Barta bounds for the even (0,0) level of charges 5 and 4 in a plane at R = 0.5

An electron in ℝ² has H = −½Δ − 5/r_A − 4/r_B in atomic units, with A and B fixed 0.5 apart. With ξ = (r_A+r_B)/0.5 and η = (r_B−r_A)/0.5, the even (0,0) state is f(ξ)g(η), where f has no node and g has no node. We enclose its energy E without any integral.

Bounds are rounded outwards (lower ones down, upper ones up). Gaps come from the printed bounds.

The atomic ψ = exp(−10r_A) has Hψ/ψ = −50 − 4/r_B, which has no floor. With both cusps, exp(−10r_A − 8r_B) has Hψ/ψ = −82 − 80cos θ, where AB subtends θ at the electron, so −162 ≤ E ≤ −2.

For E = −8p², 2r_Ar_B(H−E) acts on fg as the sum of
X = −(ξ²−1)∂² − ξ∂ + p²(ξ²−1) − 4.5ξ and Y = −(1−η²)∂² + η∂ + p²(1−η²) − 0.5η.
X's lowest eigenvalue α and Y's lowest β grow with p and cancel at this level, so α + β ≥ 0 at some p proves E ≥ −8p². By Barta's inequality they lie within the ranges of Xf/f and Yg/g for positive trial functions.

From below, take p = 2.73, t = (ξ−1)/(ξ+1) in [0,1), and f = (ξ+1)^(0.33) e^(−2.73ξ). Then Xf/f has the term (5.46×0.83 − 4.5)ξ ≥ 0.0318, and the rest is −1.967 + 0.056t, which runs from −1.967 at t = 0 to −1.911 at 1. Adding the ξ term's 0.0318, α ≥ −1.94.
Put g = exp(∫v dη) with v = 1.39 + 2.03η − 0.96η². Then Yg/g = 7.453 − 0.5η − 7.453η² − (1−η²)(3.962 + 3.723η + 1.452η² − 3.898η³ + 0.922η⁴) + η(1.39 + 2.03η − 0.96η²)
= 3.491 − 2.833η − 2.913η² + 6.661η³ + 0.531η⁴ − 3.898η⁵ + 0.922η⁶,
whose turning and end values are 2.100 at η = −1, 1.953 at −0.92, 3.921 at −0.27, 1.943 at 0.73, 1.976 at 0.93 and 1.960 at 1. So β ≥ 1.94, α + β ≥ 0, and E ≥ −8(2.73)² ≥ −59.7. Here and below, coefficients are shown rounded, but each step and value uses the exact ones.

From above, take p = 2.695, and f = (ξ+1)^(0.334) e^(−2.695ξ)h(t). Then Xf/f has the term (5.39×0.834 − 4.5)ξ ≤ −0.00474, and the rest is −1.9673 + 0.0554t − [t(1−t)²h″ + (0.5 − 12.112t + 0.832t²)h′]/h. Put h = exp(∫v dt) with v = −0.005. That makes the rest
−1.9648 − 0.0051t + 0.0042t² − (3×10⁻⁵)t³,
whose turning and end values are −1.9648 at t = 0, −1.9663 at 0.61 and −1.9657 at 1. Adding the ξ term's −0.00474, α ≤ −1.969.
Put g = exp(∫v dη) with v = 2.252 + 0.31η − 0.094η². Then Yg/g = 7.2630 − 0.5η − 7.2630η² − (1−η²)(5.3815 + 1.2082η − 0.3273η² − 0.0583η³ + 0.0088η⁴) + η(2.252 + 0.31η − 0.094η²)
= 1.8815 + 0.5438η − 1.2442η² + 1.1725η³ − 0.3361η⁴ − 0.0583η⁵ + 0.0088η⁶,
whose turning and end values are −1.3480 at η = −1, 1.9663 at 0.46, 1.9651 at 0.67, 1.9681 at 0.97 and 1.9680 at 1. So β ≤ 1.969, α + β ≤ 0, and E ≤ −8(2.695)² ≤ −58.10.

At p = 2.73, β's floor 1.94 becomes 0.57 without the coefficient 1.39, −0.07 without the coefficient 2.03 and 0.32 without the coefficient −0.96. Without (ξ+1)^(0.33), Xf/f would fall like −1.77ξ and give no bound.

Tuning p and the polynomials in the two exponents, of the listed degrees in t and η, gives these bounds on E. It starts from a fit to the finite-difference results below. The slack is how far the floors lie under α and β at the true p.
degrees | lower | upper | gap/(−E) | slack under α, β | time
0, 0 | −201 | −24 | 304% | 0.002, 2 | 5 ms
0, 1 | −163 | −56 | 184% | 0.002, 2 | 40 ms
1, 2 | −64.9 | −58.0 | 12% | 1×10⁻⁵, 0.3 | 90 ms
1, 3 | −59.2 | −58.1 | 1.9% | 1×10⁻⁵, 0.04 | 90 ms
2, 4 | −59.11 | −58.17 | 1.6% | <10⁻⁶, 0.04 | 0.1 s
3, 6 | −58.36 | −58.21 | 0.26% | <10⁻⁶, 0.005 | 0.1 s
4, 8 | −58.293 | −58.231 | 0.11% | <10⁻⁶, 0.002 | 0.2 s

Finite differences, uncertified, give E ≈ −58.2536 and α = −β ≈ −1.966. At degree 3, the best Yg/g touches its floor at −0.93 (weight 0.04), 0.74 (weight 0.39) and 1.00 (weight 0.57), the weights being the Lagrange multipliers of the search for the highest floor. As a distribution these have ⟨η⟩ = 0.82 and ⟨η²⟩ = 0.82, against the true 0.88 and 0.81.